Heat-bath dynamics of the paths of a 4-state Markov chain

A doubly infinite sequence of the letters a, b, c, d is a stationary Markov chain, whose transition matrix is [[3,0,1,2], [4,0,2,0], [1,2,2,1], [0,2,1,3]]/6. At rate 1 each site is redrawn given all the others. Bound the generator's gap Δ in equilibrium.

All bounds are rounded outwards (lower ones down, upper ones up). The percentage width comes from the printed bounds, as does the percentage after “at least”, which is rounded down.

Minus the generator is H = Σhᵢ, with projectors hᵢ = 1 − (conditional average over site i). In each context, with a dot for that site, the odds of a:b:c:d are
9:0:1:0 in a·a
0:0:1:2 in a·b
3:0:2:2 in a·c
6:0:1:6 in a·d
6:0:1:0 in b·a
1:0:1:0 in b·c
4:0:1:0 in b·d
3:8:2:0 in c·a
0:0:2:1 in c·b
1:4:4:1 in c·c
2:0:2:3 in c·d
0:8:1:0 in d·a
0:0:1:3 in d·b
0:4:2:3 in d·c
0:0:1:9 in d·d
Elsewhere its value is forced.
The moves connect all fillings of 2 or more sites, so only constants are invariant.

Path coupling gives Δ ≥ κ if a one-site difference between two copies always heals faster, by κ, than it spreads. The same update rule extends to forbidden configurations, so the copies may pass through those. The difference heals at rate 1, and spreads at the total variation by which it shifts a neighbour's law. When the site beyond is a, b, c, d, that is:
difference | left | right | worst total
a/b | 9/10, 6/7, 11/13, 8/9 | 3/70, 2/3, 2/7, 6/13 | 47/30
a/c | 33/70, 5/14, 9/26, 4/9 | 87/130, 1/3, 18/35, 19/91 | 519/455
a/d | 6/13, 2/35, 8/13, 9/10 | 9/10, 1/12, 31/63, 6/13 | 9/5
b/c | 3/7, 1/2, 1/2, 4/9 | 57/91, 1/3, 1/2, 18/35 | 205/182
b/d | 6/13, 4/5, 8/21, 3/20 | 8/9, 3/4, 7/9, 9/10 | 17/10
c/d | 19/91, 3/10, 18/35, 17/30 | 32/117, 5/12, 5/18, 33/70 | 109/105
So κ = 1 − 9/5 = −4/5, which fails.

On 2 free sites (in parentheses) between fixed ones, the slowest blocks of H are
a(aa,ac,ca,cb,cc,db,dc)a: [[1638,−819,−819,0,0,0,0], [−7371,12051,0,0,−2340,0,−2340], [−7371,0,13671,−5040,−1260,0,0], [0,0,−1890,8610,−1260,−5460,0], [0,−3510,−1890,−5040,12780,0,−2340], [0,0,0,−2730,0,3640,−910], [0,−3510,0,0,−2340,−7280,13130]]/8190, eigenvalues 0, 0.136, 0.944, 1.06, 1.86, …
d(ba,bc,ca,cc,cd,dc,dd)d: [[196,−126,−70,0,0,0,0], [−504,854,0,−140,0,−210,0], [−560,0,1010,−180,−270,0,0], [0,−280,−180,940,−270,−210,0], [0,0,−180,−180,927,0,−567], [0,−280,0,−140,0,987,−567], [0,0,0,0,−63,−63,126]]/630, eigenvalues 0, 0.125, 0.872, 1.13, 1.87, …

The transfer matrix on a, b, c, d is [[3,0,1,2], [4,0,2,0], [1,2,2,1], [0,2,1,3]]/6. From x(x − 1)(12x² − 4x + 1) = 0 its top eigenvalue is 1, with left vector (25, 14, 19, 23) and right (1, 1, 1, 1). So P(aa) = 25/162, P(ac) = 25/486, P(ad) = 25/243, P(ba) = 28/243, P(bc) = 14/243, P(ca) = 19/486, P(cb) = 19/243, P(cc) = 19/243, P(cd) = 19/486, P(db) = 23/243, P(dc) = 23/486, P(dd) = 23/162.

Upper bounds. A test function Σₓe^(ikx)uₓ gives Δ ≤ f/S, its Dirichlet form over its variance, per site. Below, [w] is 1 where the string w occurs and 0 elsewhere. For u = [b] at k = π, f sums probability × rate × |change|² over one direction of each move that contributes: c(b→a)a 38/729 × 3/13 × 1; c(b→a)c 19/729 × 1/10 × 1; c(c→b)a 19/1458 × 8/13 × 1; c(c→b)c 19/729 × 2/5 × 1; c(d→b)c 19/2916 × 2/5 × 1; d(c→b)a 23/2916 × 8/9 × 1; d(c→b)c 23/1458 × 4/9 × 1; d(d→b)c 23/972 × 4/9 × 1. S is the Fourier sum of the covariances at all distances, and both come from unrounded values. The best few distinct bounds from each length of string, with k the best multiple of π/2 or π/3 for each u:
u | mean | covariance at distance 0, 1, … | k | S | f | Δ ≤
[a] | 25/81 | 1400/6561, 775/13122, −125/13122 | π/3 | 0.3005 | 1003/9477 | 0.353
[b] | 14/81 | 938/6561, −196/6561, −70/6561 | π | 0.184 | 0.0602 | 0.328
[a] − [b] | 11/81 | 3038/6561, 271/13122, −211/6561 | π/3 | 0.543 | 0.195 | 0.360
[a] − [d] | 2/81 | 3884/6561, 1265/6561, −121/6561 | 0 | 0.8856 | 0.2923 | 0.331
[aa] | 25/162 | 0.131, 350/6561, 775/52488 | 0 | 0.257 | 0.0965 | 0.376
[dd] | 23/162 | 0.122, 667/13122, 805/52488 | 0 | 0.2496 | 0.09487 | 0.381
Optimizing u on 2, 3, 4, 5 sites (8, 26, 81, 254 parameters, 0.4 s) gives Δ ≤ 0.200, 0.1784, 0.1771, 0.1768 at k = 17π/48.

Lower bounds. Let εₘ be the least nonzero level of m consecutive terms with the worst fixed boundary. Terms more than 1 apart commute, so their products are ≥ 0, and ‖h‖ ≤ 1. Squaring the block and adding its translates, as Knabe did, then gives Δ ≥ (mεₘ − 1)/(m − 1), which no length below makes positive. Gosset and Mozgunov's weights j(m + 1 − j) on the terms give (35/32)(ε₅ − 1/7) at m = 5. More flexibly, a semidefinite program makes Σᵢⱼhᵢhⱼ/(m − |i − j|) − γΣhᵢ/m + Y⊗1 − 1⊗Y ≥ 0 on the block, where Y acts on the excited states of m − 1 terms, within each class of strings that they connect. Over all translates Y cancels and only distant products are missing, so H² ≥ γH and Δ ≥ γ.
m | largest matrix | εₘ ≥ | that boundary | Gosset–Mozgunov | unknowns in Y | γ | seconds
2 | 12 | 0.1252 | d…d | none | 30 | fails (≈ −0.23) | 0.06
3 | 38 | 0.1339 | d…d | none | 417 | 0.146 | 0.3
4 | 119 | 0.1461 | d…d | none | 4491 | 0.1720 | 20
5 | 373 | 0.1517 | d…d | 0.00967 | – | not run | 0.6

What mattered at m = 3. Each version of that inequality is limited by a worst block state (uncertified), whose products at distance 0, 1, … add up to about the best γ, in units of its energy. With Y = 0 it has 47, 51, 2% of its energy on successive terms, whereas Y forces equal shares.
version | % of its energy in the leading contexts | products by distance | γ
Y = 0 | d·c: 32, d·d: 16, c·d: 13, d·a: 13, the rest: 26 | 1.000, −1.298, 0.013 | none
no products beyond distance 1 | c·a: 24, d·c: 18, d·a: 14, c·c: 6, the rest: 38 | 1.000, −1.083 | none
full | c·a: 18, d·c: 14, c·c: 9, c·d: 8, the rest: 51 | 1.000, −0.929, 0.076 | 0.146

So 0.1720 ≤ Δ ≤ 0.1768, a width of 2.7% of the upper bound. The level ε₅ ≤ 0.1518, with 32, 46, 16, 4, 2% of its energy on successive terms, lies at least 11% below Δ: the ends put it inside the bulk gap.